Temple's bound with a proved gap for an 11-site piece of the square lattice in the Hubbard model

The sites, with one orbital each, lie on a square grid:

 1   2
 3   4   5   6
     7       8
     9  10  11

The 12 nearest-neighbour bonds are 1–2, 3–4–5–6, 9–10–11, 1–3, 2–4, 4–7, 6–8, 7–9 and 8–11. The Hamiltonian is H = −t Σ hᵢⱼ + U Σ nᵢ↑nᵢ↓, where hᵢⱼ = Σσ (c†ᵢσ cⱼσ + h.c.) hops along a bond. Here t = 1 and U = 6, so energies are in units of t.

With four electrons and total spin 0, this finite lattice model has 1,210 multiplets, with energies E₀ ≤ E₁ ≤ …. We bound E₀ from both sides, using only products of the Hamiltonian with vectors.

Bounds are rounded outwards: lower ones (including Temple's ρ) down, and upper ones (the mean energies) up. Differences and percentages come from the printed numbers.

Temple's inequality says that a state with mean energy m and variance σ² gives E₀ ≥ m − σ²/(ρ − m), provided that m < ρ ≤ E₁. It follows from ⟨(H − E₀)(H − ρ)⟩ ≥ 0. A Ritz value for E₁ is an upper bound, so it can't serve as ρ. But the repulsion is positive, so no level Eⱼ falls as U grows, and at U = 0 all are known. The one-electron levels are ±2.3894, ±1.7872, ±1.4142, ±1.0473 and 0 (three times). Listing their occupations from the lowest up, the free singlets begin:

level | occupations | energy
E₀ | 22 | −8.3532
E₁ | 211 | −7.9802
E₂ | 2101 | −7.6133
E₃ | 202 | −7.6072
E₄ | 121 | −7.3780
E₅ | 2011 | −7.2403
E₆ | 1201 | −7.0111

The free E₁ gives ρ = −7.981, but at U = 6 the best trial state has m = −7.310433, which is above it. So start from E₆ ≥ −7.012 and raise U in steps, with the start and the steps planned from the numerical low spectrum up to the final U. Eⱼ ≥ x means that at most j levels lie below x, so finding i of them in a window under x leaves at most j − i below the window, there and at all larger U. Residuals verify each value to 10⁻⁴ (0.03 s in all, without the planning).

U | known | eigenvalues found below that | conclusion
0.55 | E₆ ≥ −7.012 | −7.0243 | E₅ ≥ −7.025
1.05 | E₅ ≥ −7.025 | −7.0389 | E₄ ≥ −7.039
1.55 | E₄ ≥ −7.039 | −7.0467, −7.0601 | E₂ ≥ −7.061
4.3 | E₂ ≥ −7.061 | −7.0676 | E₁ ≥ −7.068

So ρ = −7.068 is valid at U = 6, whereas such a chain from E₄ or E₅ is estimated to end near −7.41 or −7.28. The trial states are Lanczos vectors grown from the free ground singlet, which has Σ⟨nᵢ↑nᵢ↓⟩ = 0.0234 + 2×0.0332 + 0.1222 + 2×0.0115 + 2×0.0146 + 2×0.0443 + 0.0656 = 0.4184, and so m ≈ −8.3532 + 6×0.4184. The tridiagonal matrix begins with −5.84, 2.81, 7.43, 3.27, 3.06 on its diagonal and 3.40, 4.10, 7.49, 4.30 beside it. Lehmann's bound is Temple's for the vector of the same Krylov space that makes it highest. Widths are shares of the 1.47 that m gains in all.

Lanczos steps | m ≥ E₀ | σ² | ρ − m | Temple | width | Lehmann | width
0 | −5.842 | 11.5 | −1.226 | no bound | – | no bound | –
1 | −7.016 | 1.79 | −0.052 | no bound | – | no bound | –
2 | −7.152 | 0.568 | 0.084 | −14.0 | 466% | −12.7 | 377%
3 | −7.2409 | 0.252 | 0.1729 | −8.70 | 99% | −8.23 | 67%
4 | −7.274 | 0.123 | 0.206 | −7.88 | 41% | −7.63 | 24%
6 | −7.3037 | 0.0264 | 0.2357 | −7.42 | 7.9% | −7.365 | 4.2%
8 | −7.309 | 0.00591 | 0.241 | −7.334 | 1.7% | −7.323 | 0.95%
10 | −7.3102 | 0.000860 | 0.2422 | −7.3138 | 0.24% | −7.3124 | 0.15%
12 | −7.310384 | 0.000191 | 0.242384 | −7.31118 | 0.054% | −7.31079 | 0.028%
15 | −7.310426 | 0.000025 | 0.242426 | −7.31053 | 0.0071% | −7.310475 | 0.0033%
20 | −7.310433 | 0.00000052 | 0.242433 | −7.310436 | 0.00020% | −7.310435 | 0.00014%

Taking E₀ ≈ −7.310433, after six steps the upper bound is off by 0.0067 and Temple's by 0.11. The inequality allows the admixed states to sit at ρ, 0.242 above E₀, while their typical excitation energy σ²/(m − E₀) is 0.0264/0.0067 ≈ 3.9. The numerical E₁ ≈ −6.950 in place of ρ would narrow Temple's last bracket by a factor of 1.49. Temple's last bound is −7.310436, and Lehmann's best gives −7.310435 ≤ E₀ ≤ −7.310433. This singlet is nondegenerate, with the next at least 0.242433 higher.